Two strictly correlated electrons in a harmonic dot

In the continuous plane, two electrons have the angle-averaged density ρ of oscillator orbitals of unit length. By radial nodes and angular momentum, the occupations are 1 in (0, 0) and 1 in (1, 1). Pairs at distance d repel with w = exp(−d/5)/d. V is the least mean repulsion of any plan, a joint distribution of the two positions with density ρ.

Bounds on the repulsion are rounded outwards (lower ones down, upper ones up). Gaps come from the printed numbers.

The distance is at most r₁ + r₂, with equality on opposite sides of the centre. Its mean is therefore at most ∫rρ ≈ 1·0.8862 + 1·1.828 ≈ 2.714, and as w is falling and convex, V ≥ w(∫rρ) ≥ 0.214. Convexity also makes it best to match small radii with large ones, since swapping partners brings two distances closer together whenever one pair has both larger radii. With N(r) the mean number within r, the optimal plan has N(r₁) = t and N(r₂) = 2 − t, for t uniform in (0, 1). The two radii meet at r = 1.10.

To bound its energy, cut t into K equal slices. Since w is convex, a pair's mean repulsion in a slice is at least w at its mean distance (Jensen), and at most the chord of w there, drawn across all distances that the positions' ranges allow (w at the least, if they are unbounded). For K = 5, with the chords from unrounded radii:
t | inner radius | outer radius | mean distance | repulsion ≥ | ≤
0 to 0.2 | 0 to 0.435 | 2.53 to ∞ | 0.2922 + 2.822 | 0.1722 | 0.2390
0.2 to 0.4 | 0.435 to 0.614 | 2.21 to 2.53 | 0.5287 + 2.362 | 0.1940 | 0.1965
0.4 to 0.6 | 0.614 to 0.765 | 1.92 to 2.21 | 0.6905 + 2.071 | 0.2084 | 0.2108
0.6 to 0.8 | 0.765 to 0.918 | 1.45 to 1.92 | 0.8405 + 1.709 | 0.2355 | 0.2416
0.8 to 1 | 0.918 to 1.10 | 1.10 to 1.45 | 1.0057 + 1.2479 | 0.2827 | 0.2886

Averaging over the slices, with the last upper bound standing for V in gap/V:
K | V ≥ | V ≤ | gap/V | time
1 | 0.214 | 0.727 | 234% | <0.01 s
2 | 0.217 | 0.300 | 38% | <0.01 s
5 | 0.21856 | 0.23530 | 7.6% | 0.02 s
20 | 0.21885 | 0.22080 | 0.89% | 0.06 s
100 | 0.218893 | 0.219092 | 0.091% | 0.3 s
500 | 0.2188979 | 0.2189226 | 0.011% | 1 s

The dual certificate is the Kantorovich potential u, with u′(r) = w′(r + f), where f is the partner's radius, and u(∞) = 0. Then u(r₁) + u(r₂) − w(d) is greatest on the plan, where it equals 0.547, so V = ∫ρu − 0.547. Uncertified values:
r | N(r) | f | w(r + f) | u(r) | u(f)
0.1 | 0.010 | 3.322 | 0.147 | 0.541 | 0.153
0.22 | 0.049 | 2.95 | 0.167 | 0.531 | 0.183
0.38 | 0.152 | 2.62 | 0.183 | 0.517 | 0.213
0.53 | 0.299 | 2.36 | 0.194 | 0.501 | 0.240
0.65 | 0.446 | 2.15 | 0.204 | 0.488 | 0.263
0.77 | 0.606 | 1.91 | 0.218 | 0.474 | 0.291
0.88 | 0.752 | 1.5868 | 0.248 | 0.459 | 0.335
1 | 0.896 | 1.24 | 0.285 | 0.439 | 0.393
1.2 | 1.077 | 1.025 | 0.288 | 0.401 | 0.434
1.7 | 1.290 | 0.848 | 0.236 | 0.319 | 0.464
2.2 | 1.590 | 0.622 | 0.202 | 0.257 | 0.491
2.6 | 1.837 | 0.393 | 0.184 | 0.215 | 0.515